Sharing out the kinetic energy in H₇⁶⁺ as a piece of the triangular lattice

Nuclei 1–7, each of charge 1, are fixed in the xy plane at (0,2), (1,1), (2,0), (3,1), (4,0), (5,1) and (6,2), with x in units of 0.75 and y in units of 0.75√3. An electron in ℝ³, at distances r₁, …, r₇ from them, has H = −½Δ − 1/r₁ − … − 1/r₇ in atomic units. How well do fragments of fewer than 7 nuclei bound its ground energy E from below?

Bounds are rounded outwards (lower ones down, upper ones up). Gaps, and the percentages of them closed, come from the printed bounds.

The point group C₂v makes the sites within {1,7}, {2,6} and {3,5} equivalent. The distances are
site | to 1 | to 2 | to 3 | to 4 | to 5 | to 6 | to 7
1 | 0 | 1.5 | 3 | 2.60 | 3.97 | 3.97 | 4.5
2 | 1.5 | 0 | 1.5 | 1.5 | 2.60 | 3 | 3.97
3 | 3 | 1.5 | 0 | 1.5 | 1.5 | 2.60 | 3.97
4 | 2.60 | 1.5 | 1.5 | 0 | 1.5 | 1.5 | 2.60

If H is an average of Hamiltonians with charges on fewer sites, E is at least the average of their ground energies, since H's ground state is a trial state for each of these fragments. If each fragment's weight is shared among its images under C₂v, it's enough to match the total charges 2 on {1,7}, 2 on {2,6}, 2 on {3,5} and 1 on {4}. Single atoms do best with charge 7 each and the weights 2/7, 2/7, 2/7 and 1/7, which gives E ≥ −24.5. For more sites, a search with linear programs picks weights, and charges in steps of 0.5. Beyond pairs it skips some sets of sites, favouring the most spread out. Pairs are certified in spheroidal coordinates, larger fragments by Birman–Schwinger.

With nearest-neighbour pairs:
−½Δ − 3.5/r₁ − 3.5/r₂ (sites 1.5 apart) ≥ −8.72, weight 4/7
−½Δ − 3.5/r₃ − 3.5/r₄ (sites 1.5 apart) ≥ −8.72, weight 2/7
−½Δ − 3.5/r₃ − 3.5/r₅ (sites 1.5 apart) ≥ −8.72, weight 1/7
The charges add up: (4/7)(3.5) = 2 on {1,7}; (4/7)(3.5) = 2 on {2,6}; (2/7)(3.5) + (1/7)(7) = 2 on {3,5}; (2/7)(3.5) = 1 on {4}. So E ≥ −(4/7)(8.72) − (2/7)(8.72) − (1/7)(8.72) ≥ −8.72.

With all pairs:
−½Δ − 3.5/r₁ − 3.5/r₄ (sites 2.60 apart) ≥ −7.49, weight 2/7
−½Δ − 3.5/r₁ − 3.5/r₅ (sites 3.97 apart) ≥ −7.01, weight 2/7
−½Δ − 3.5/r₂ − 3.5/r₅ (sites 2.60 apart) ≥ −7.49, weight 2/7
−½Δ − 3.5/r₂ − 3.5/r₆ (sites 3 apart) ≥ −7.30, weight 1/7
The charges add up: (2/7)(3.5) + (2/7)(3.5) = 2 on {1,7}; (2/7)(3.5) + (1/7)(7) = 2 on {2,6}; (2/7)(3.5) + (2/7)(3.5) = 2 on {3,5}; (2/7)(3.5) = 1 on {4}. So E ≥ −(2/7)(7.49) − (2/7)(7.01) − (2/7)(7.49) − (1/7)(7.30) ≥ −7.33.

With triples:
−½Δ − 2/r₁ − 2/r₃ − 2/r₆ (sites 3, 3.97, 2.60 apart) ≥ −3.51, weight 2/7
−½Δ − 2.5/r₁ − 2.5/r₃ − 2.5/r₆ ≥ −5.00, weight 2/7
−½Δ − 2.5/r₁ − 2.5/r₄ − 2.5/r₅ (sites 2.60, 3.97, 1.5 apart) ≥ −5.98, weight 2/7
−½Δ − 2.5/r₂ − 2/r₄ − 2.5/r₆ (sites 1.5, 3, 1.5 apart) ≥ −5.70, weight 1/7
The charges add up: (2/7)(2) + (2/7)(2.5) + (2/7)(2.5) = 2 on {1,7}; (2/7)(2) + (2/7)(2.5) + (1/7)(5) = 2 on {2,6}; (2/7)(2) + (2/7)(2.5) + (2/7)(2.5) = 2 on {3,5}; (2/7)(2.5) + (1/7)(2) = 1 on {4}. So E ≥ −(2/7)(3.51) − (2/7)(5.00) − (2/7)(5.98) − (1/7)(5.70) ≥ −4.96.

With quadruples:
−½Δ − 1.5/r₁ − 1.5/r₂ − 1.5/r₅ − 1.5/r₆ (sites 1.5, 3.97, 3.97, 2.60, 3, 1.5 apart) ≥ −3.38, weight 4/21
−½Δ − 2/r₁ − 1.5/r₃ − 1.5/r₄ − 1.5/r₆ (sites 3, 2.60, 3.97, 1.5, 2.60, 1.5 apart) ≥ −3.99, weight 2/21
−½Δ − 2/r₁ − 2/r₃ − 1.5/r₄ − 2/r₆ ≥ −4.85, weight 4/7
−½Δ − 2/r₁ − 1.5/r₃ − 1.5/r₅ − 1.5/r₆ (sites 3, 3.97, 3.97, 1.5, 2.60, 1.5 apart) ≥ −3.83, weight 2/21
−½Δ − 2/r₁ − 1.5/r₃ − 1.5/r₅ − 2/r₇ (sites 3, 3.97, 4.5, 1.5, 3.97, 3 apart) ≥ −3.56, weight 1/21
The charges add up: (4/21)(1.5) + (2/21)(2) + (4/7)(2) + (2/21)(2) + (1/21)(4) = 2 on {1,7}; (4/21)(3) + (2/21)(1.5) + (4/7)(2) + (2/21)(1.5) = 2 on {2,6}; (4/21)(1.5) + (2/21)(1.5) + (4/7)(2) + (2/21)(3) + (1/21)(3) = 2 on {3,5}; (2/21)(1.5) + (4/7)(1.5) = 1 on {4}. So E ≥ −(4/21)(3.38) − (2/21)(3.99) − (4/7)(4.85) − (2/21)(3.83) − (1/21)(3.56) ≥ −4.33.

All 7 nuclei together, with 12 Sturmian shells each, give −3.9720 ≤ E ≤ −3.9651 in 2.2 s. Gaps are measured from −3.9651.
fragments | site sets tried | lower | gap/(−E) | previous gap closed | added time
atoms | 4 | −24.5 | 518% | – | –
nearest-neighbour pairs | 5 | −8.72 | 120% | 77% | 60 ms
all pairs | 12 | −7.33 | 85% | 29% | 0.2 s
triples | 13 | −4.96 | 25% | 70% | 12 s
quadruples | 11 | −4.33 | 9.2% | 63% | 26 s

By weight, the chosen pairs are 3.05 apart, against 2.54 over all 21 pairs. Searching again without one pair and its equivalents takes −7.33 to −7.54 for {1,4}, −7.41 for {2,5}, −7.40 for {1,5} and −7.36 for {2,6}. The pair bound lets each fragment choose its own state, with these uncertified moments:
state | ⟨−½Δ⟩ | ⟨1/r⟩ at 1,7 | ⟨1/r⟩ at 2,6 | ⟨1/r⟩ at 3,5 | ⟨1/r⟩ at 4
{1,4}, charges 3.5, 3.5 | 6.05 | 1.93 | – | – | 1.93
{1,5}, charges 3.5, 3.5 | 6.12 | 1.88 | – | 1.88 | –
{2,5}, charges 3.5, 3.5 | 6.05 | – | 1.93 | 1.93 | –
{2,6}, charges 3.5, 3.5 | 6.10 | – | 1.91 | – | –
all 7 | 0.92 | 0.366 | 0.686 | 0.817 | 1.15
On average they pay 6.08 of kinetic energy for 13.4 of attraction, where the real state pays 0.92 for 4.9.

The nuclei repel by at least 9.769, so the −8.72 from nearest-neighbour pairs, unlike the atoms' bound, puts this geometry above −0.5, the energy of hydrogen and 6 distant bare nuclei.